Do 4pσ and 4fσ cross in AlN¹⁹⁺?

An electron in ℝ³ has H = −½Δ − 13/r_A − 7/r_B in atomic units, with A and B fixed R apart. In ξ = (r_A+r_B)/R and η = (r_B−r_A)/R, the level 4pσ has axial angular momentum m = 0, 2 nodes in ξ and one node in η, and 4fσ has m = 0, no node in ξ and 3 nodes in η (the names are those of the united atom). Are their energies E(R) ever equal?

Bounds are rounded outwards (lower ones down, upper ones up). The column "apart by at least" and the percentage come from the printed bounds.

4pσ starts from charge 20's 4p as −25/2 − (455/6)R². 3sσ and 4pσ never cross, so at large R they end at −169/18 (n = 3 on A) and −169/32 (n = 4 on A), 4pσ with parabolic numbers n₁ = 2, n₂ = 1. There it is about −169/32 − 7/R + 42/(13R²).
4fσ starts from charge 20's 4f as −25/2 − (65/18)R². 1sσ, 2pσ, 3dσ and 4fσ never cross, so at large R they end at −169/2 (n = 1 on A), −49/2 (n = 1 on B), −169/8 (n = 2 on A) and −169/18 (n = 3 on A), 4fσ with parabolic numbers n₁ = 0, n₂ = 2. There it is about −169/18 − 7/R − 63/(13R²).
These series put 4pσ lower at small R and 4fσ lower at large R.

With E = −2p²/R², 2r_Ar_B(H−E) is the sum of X = −∂(ξ²−1)∂ + p²(ξ²−1) − 20Rξ on ξ > 1 and Y = −∂(1−η²)∂ + p²(1−η²) − 6Rη on |η| < 1. 4pσ pairs X's third eigenvalue α with Y's second β, and 4fσ the lowest with the fourth. As α + β grows with p and vanishes at the level, a level is above a trial energy exactly when its α + β > 0 there. On Laguerre and Legendre series, X and Y are diagonal plus a sum of squares. Dropping the squares beyond a cut gives exact floors under α and β, and zeroing the coefficients beyond it gives ceilings.
At R = 0.25 and p = 0.64, 4pσ has α ≤ −2.5 and β ≤ 2.4, so α + β ≤ −0.1; 4fσ has α ≥ −11.9 and β ≥ 12.2, so α + β ≥ 0.3. So 4pσ < −2(0.64/0.25)² < 4fσ.
At R = 0.4 and p = 1.01, 4pσ has α ≥ −2.8 and β ≥ 2.9, so α + β ≥ 0.1; 4fσ has α ≤ −12.9 and β ≤ 12.6, so α + β ≤ −0.3. So 4fσ < −2(1.01/0.4)² < 4pσ.
Hence they cross between 0.25 and 0.4. At 0.4, cuts at N Laguerre and L Legendre terms give:
N | L | 4fσ | 4pσ | apart by at least | time
4 | 5 | [−13.58, −13.16] | [−12.58, −12.57] | 0.58 | 5 ms
4 | 7 | [−13.179, −13.178] | [−12.573, −12.572] | 0.605 | 5 ms

Bisecting [0.25, 0.4], with cuts that enclose each level to 1/30 of their difference before rounding:
R | 4pσ | 4fσ | lower | N, L (each the larger of the two levels')
0.3 | [−13.12, −13.11] | [−12.86, −12.85] | 4pσ | 5, 6
0.35 | [−12.86, −12.85] | [−13.01, −12.99] | 4fσ | 4, 6
0.32 | [−13.02, −13.01] | [−12.92, −12.90] | 4pσ | 5, 6
0.34 | [−12.907, −12.905] | [−12.967, −12.966] | 4fσ | 5, 7
0.33 | [−12.961, −12.959] | [−12.937, −12.936] | 4pσ | 5, 7
0.335 | [−12.934, −12.932] | [−12.952, −12.951] | 4fσ | 5, 7
0.332 | [−12.9490, −12.9489] | [−12.9425, −12.9423] | 4pσ | 5, 7
0.334 | [−12.939, −12.938] | [−12.949, −12.948] | 4fσ | 5, 7
0.333 | [−12.9436, −12.9435] | [−12.9454, −12.9453] | 4fσ | 5, 8
A crossing lies in [0.332, 0.333], a range of 0.30%. The product RE falls as R grows, by the virial theorem, so the energy there is between 0.333×(−12.944)/0.332 ≥ −12.983 and 0.332×(−12.948)/0.333 ≤ −12.909, using long cuts for 4pσ's floor at 0.333 and its ceiling at 0.332.

There, uncertified, 4pσ has kinetic energy 11.2, ⟨ξ⟩ = 2.98 and ⟨η⟩ = −0.26 in its eigenfunctions of X and Y, and 4fσ has 13.9, 4.01 and −0.04, so the slopes differ by 2.7/0.332 ≈ 8.1. Both have m = 0, yet the non-crossing rule fails, because α is a further conserved quantity: about −2.65 for 4pσ and −12.4 for 4fσ.

Since RE falls, on a stretch [x, y] the difference 4pσ − 4fσ is at least (y × 4pσ's floor at y − x × 4fσ's ceiling at x)/y:
on [0.65, 0.8], (0.65×14.8 − 0.8×10.7)/0.8 ≥ 1.32;
on [0.562, 0.65], (0.562×14 − 0.65×11.3)/0.65 ≥ 0.804;
on [0.504, 0.562], (0.504×13.7 − 0.562×11.7)/0.562 ≥ 0.586;
on [0.464, 0.504], (0.464×13.4 − 0.504×12)/0.504 ≥ 0.336;
on [0.435, 0.464], (0.435×13.3 − 0.464×12.3)/0.464 ≥ 0.168;
on [0.414, 0.435], (0.414×13.23 − 0.435×12.38)/0.435 ≥ 0.211;
on [0.4, 0.414], (0.4×13.17 − 0.414×12.5)/0.414 ≥ 0.224.
That excludes a crossing from 0.4 to 0.8.